Temple's inequality for a particle on the 4-sphere

(a) A particle on the unit 4-sphere has H = −∇² + V with V = (1/4) cos θ (ħ²/2m = 1), where θ is the angle from a pole. E₀ is its lowest energy. Enclose E₀ from the mean and variance of H in simple states, with a proved bound on the next level.
(b) As in (a), with V = cos θ.
(c) As in (a), with V = 2 cos θ.

Bounds are rounded outwards (lower ones down, upper ones up), and energy variances are rounded up. Gaps and percentages come from the rounded numbers as printed.

(a) The ground state has no node, so work among functions of θ alone. Here ∇²ψ = ψ″ + 3ψ′ cot θ, with weight sin³θ. With c = cos θ ∈ [−1, 1], V = c/4.

Let E₁ be the next level in this sector. Without V, level n is n(n + 3). Since
  V + 1/4 = c/4 + 1/4 = (1/4)(c + 1) ≥ 0
min–max gives E₁ ≥ 4 − 1/4 = 15/4.

If E₁ ≥ ρ, then (H − E₀)(H − ρ) ≥ 0, so a state of mean energy η < ρ and variance σ² gives Temple's bounds η − σ²/(ρ − η) ≤ E₀ ≤ η. Take ρ = 15/4.

For ψ = 1 − c/15, Hψ = −c²/60 − c/60. Averaging over the normalized measure, ⟨cⁿ⁺²⟩/⟨cⁿ⟩ = (n + 1)/(n + 5) and odd moments vanish, so ⟨c²⟩ = 1/5 and ⟨c⁴⟩ = 3/35. Then
  ‖ψ‖² = ⟨c²/225 − 2c/15 + 1⟩ = 1/1125 + 1 = 1126/1125
  (ψ, Hψ) = ⟨c³/900 − 7c²/450 − c/60⟩ = −7/2250
  ‖Hψ‖² = ⟨c⁴/3600 + c³/1800 + c²/3600⟩ = 1/42000 + 1/18000 = 1/12600
so η = (−7/2250)/(1126/1125) = −7/2252 and σ² = (1/12600)/(1126/1125) − (7/2252)² < 0.0000697. Thus E₀ ≥ −7/2252 − 0.0000697/(15/4 + 7/2252) > −0.0031270.

So −0.0031270 ≤ E₀ ≤ −0.0031083, a gap of 0.0076% of the zero-point energy (0.247). Numerically (uncertified) E₀ ≈ −0.00312368. On the same scale the lower bound misses it by 0.0013%, and the upper by 0.0062%. With the numerical E₁ ≈ 4.001 for ρ, this state would give about −0.00312576 (uncertified).

(b) With c = cos θ ∈ [−1, 1], V = c.

Without V, level n is n(n + 3). Since
  V + 1 = c + 1 ≥ 0
min–max gives E₁ ≥ 4 − 1 = 3.

Take ρ = 3.

For ψ = 1 − c/4, Hψ = −c²/4. Averaging over the normalized measure, ⟨cⁿ⁺²⟩/⟨cⁿ⟩ = (n + 1)/(n + 5) and odd moments vanish, so ⟨c²⟩ = 1/5 and ⟨c⁴⟩ = 3/35. Then
  ‖ψ‖² = ⟨c²/16 − c/2 + 1⟩ = 1/80 + 1 = 81/80
  (ψ, Hψ) = ⟨c³/16 − c²/4⟩ = −1/20
  ‖Hψ‖² = ⟨c⁴/16⟩ = 3/560
so η = (−1/20)/(81/80) = −4/81 and σ² = (3/560)/(81/80) − (4/81)² = 131/45927. Thus E₀ ≥ −4/81 − (131/45927)/(3 + 4/81) = −87/1729 > −0.0503182.

For ψ = 1 − c/4 + c²/48, Hψ = c³/48 − c²/24 − 1/24. With ⟨c⁶⟩ = 1/21 as well,
  ‖ψ‖² = ⟨c⁴/2304 − c³/96 + 5c²/48 − c/2 + 1⟩ = 1/26880 + 1/48 + 1 = 9147/8960
  (ψ, Hψ) = ⟨c⁵/2304 − 7c⁴/1152 + c³/32 − 49c²/1152 + c/96 − 1/24⟩ = −1/1920 − 49/5760 − 1/24 = −73/1440
  ‖Hψ‖² = ⟨c⁶/2304 − c⁵/576 + c⁴/576 − c³/576 + c²/288 + 1/576⟩ = 1/48384 + 1/6720 + 1/1440 + 1/576 = 629/241920
so η = (−73/1440)/(9147/8960) = −4088/82323 and σ² = (629/241920)/(9147/8960) − (4088/82323)² < 0.000081. Thus E₀ ≥ −4088/82323 − 0.000081/(3 + 4088/82323) > −0.0496847.

So −0.0496847 ≤ E₀ ≤ −0.0496580, a gap of 0.0028% of the zero-point energy (0.950). Numerically (uncertified) E₀ ≈ −0.04966609. On the same scale the lower bounds −0.0503182 and −0.0496847 miss it by 0.069% and 0.0020%, and the upper bounds −0.0493827 and −0.0496580 by 0.030% and 0.00085%. With the numerical E₁ ≈ 4.012 for ρ, the last state would give about −0.04967800 (uncertified).

(c) With c = cos θ ∈ [−1, 1], V = 2c.

Without V, level n is n(n + 3). Since
  V + 2 = 2c + 2 = 2(c + 1) ≥ 0
min–max gives E₁ ≥ 4 − 2 = 2.

Take ρ = 2.

For ψ = 1 − c/2, Hψ = −c². Averaging over the normalized measure, ⟨cⁿ⁺²⟩/⟨cⁿ⟩ = (n + 1)/(n + 5) and odd moments vanish, so ⟨c²⟩ = 1/5 and ⟨c⁴⟩ = 3/35. Then
  ‖ψ‖² = ⟨c²/4 − c + 1⟩ = 1/20 + 1 = 21/20
  (ψ, Hψ) = ⟨c³/2 − c²⟩ = −1/5
  ‖Hψ‖² = ⟨c⁴⟩ = 3/35
so η = (−1/5)/(21/20) = −4/21 and σ² = (3/35)/(21/20) − (4/21)² = 20/441. Thus E₀ ≥ −4/21 − (20/441)/(2 + 4/21) = −34/161 > −0.211181.

For ψ = 1 − c/2 + c²/10, Hψ = c³/5 − 1/5. With ⟨c⁶⟩ = 1/21 as well,
  ‖ψ‖² = ⟨c⁴/100 − c³/10 + 9c²/20 − c + 1⟩ = 3/3500 + 9/100 + 1 = 1909/1750
  (ψ, Hψ) = ⟨c⁵/50 − c⁴/10 + c³/5 − c²/50 + c/10 − 1/5⟩ = −3/350 − 1/250 − 1/5 = −186/875
  ‖Hψ‖² = ⟨c⁶/25 − 2c³/25 + 1/25⟩ = 1/525 + 1/25 = 22/525
so η = (−186/875)/(1909/1750) = −372/1909 and σ² = (22/525)/(1909/1750) − (372/1909)² < 0.000442. Thus E₀ ≥ −372/1909 − 0.000442/(2 + 372/1909) > −0.195068.

So −0.195068 ≤ E₀ ≤ −0.194866, a gap of 0.011% of the zero-point energy (1.81). Numerically (uncertified) E₀ ≈ −0.1948961. On the same scale the lower bounds −0.211181 and −0.195068 miss it by 0.90% and 0.0095%, and the upper bounds −0.190476 and −0.194866 by 0.24% and 0.0017%. With the numerical E₁ ≈ 4.043 for ρ, the last state would give about −0.1949707 (uncertified).